Two strictly correlated electrons in a super-Gaussian cloud with a dome-shaped core

In continuous three-dimensional space, two electrons have a density ρ that is the sum of a part ∝ (1 − r²/4)³ for r < 2, holding 1.5, and a part ∝ exp(−r³/8), holding 0.5. Pairs at distance d repel with w = 1/d. V is the least mean repulsion of any plan, a joint distribution of the two positions with density ρ.

Bounds on the repulsion are rounded outwards (lower ones down, upper ones up). Gaps come from the printed numbers.

The distance is at most r₁ + r₂, with equality on opposite sides of the centre. Its mean is therefore at most ∫rρ ≈ 1.5·(63/64) + 0.5·1.7860 ≈ 2.3696, and as w is falling and convex, V ≥ w(∫rρ) ≥ 0.422. Placing the second electron at −r₁ gives V ≤ ∫ρ/(4r) ≤ 0.547. Convexity also makes it best to match small radii with large ones, since swapping partners brings two distances closer together whenever one pair has both larger radii. With N(r) the mean number within r, the optimal plan has N(r₁) = t and N(r₂) = 2 − t, for t uniform in (0, 1). The two radii meet at r = 1.10.

To bound its energy, cut t into K equal slices. Since w is convex, a pair's mean repulsion in a slice is at least w at its mean distance (Jensen), and at most the chord of w there, drawn across all distances that the positions' ranges allow (w at the least, if they are unbounded). For K = 5, with the chords from unrounded radii:
t | inner radius | outer radius | mean distance | repulsion ≥ | ≤
0 to 0.2 | 0 to 0.562 | 1.94 to ∞ | 0.4148 + 2.425 | 0.352 | 0.515
0.2 to 0.4 | 0.562 to 0.731 | 1.54 to 1.94 | 0.652 + 1.70 | 0.425 | 0.432
0.4 to 0.6 | 0.731 to 0.864 | 1.36 to 1.54 | 0.7995 + 1.443 | 0.445 | 0.449
0.6 to 0.8 | 0.864 to 0.984 | 1.22 to 1.36 | 0.9246 + 1.287 | 0.452 | 0.454
0.8 to 1 | 0.984 to 1.10 | 1.10 to 1.22 | 1.04 + 1.16 | 0.454 | 0.456

Averaging over the slices, with the last upper bound standing for V in gap/V:
K | V ≥ | V ≤ | gap/V | time
1 | 0.422 | 0.910 | 114% | <0.01 s
2 | 0.423 | 0.579 | 37% | <0.01 s
5 | 0.4256 | 0.4612 | 8.3% | <0.01 s
20 | 0.4264 | 0.4302 | 0.89% | 0.03 s
100 | 0.42653 | 0.42691 | 0.089% | 0.1 s
500 | 0.426542 | 0.426586 | 0.010% | 0.7 s

The dual certificate is the Kantorovich potential u, with u′(r) = w′(r + f), where f is the partner's radius, and u(∞) = 0. Then u(r₁) + u(r₂) − w(d) is greatest on the plan, where it equals 0.780, so V = ∫ρu − 0.780. Uncertified values:
r | N(r) | f | w(r + f) | u(r) | u(f)
0.2 | 0.010 | 3.15 | 0.299 | 0.766 | 0.313
0.34 | 0.048 | 2.65 | 0.334 | 0.752 | 0.362
0.51 | 0.153 | 2.115 | 0.381 | 0.731 | 0.431
0.65 | 0.295 | 1.69 | 0.427 | 0.708 | 0.500
0.77 | 0.455 | 1.48 | 0.444 | 0.685 | 0.540
0.86 | 0.593 | 1.36 | 0.450 | 0.667 | 0.563
0.95 | 0.742 | 1.258 | 0.453 | 0.648 | 0.585
1 | 0.828 | 1.203 | 0.454 | 0.638 | 0.596
1.1 | 1.000 | 1.10 | 0.455 | 0.617 | 0.618
1.3 | 1.320 | 0.913 | 0.452 | 0.576 | 0.656
1.5 | 1.563 | 0.757 | 0.443 | 0.536 | 0.687
2.1 | 1.843 | 0.515 | 0.382 | 0.433 | 0.730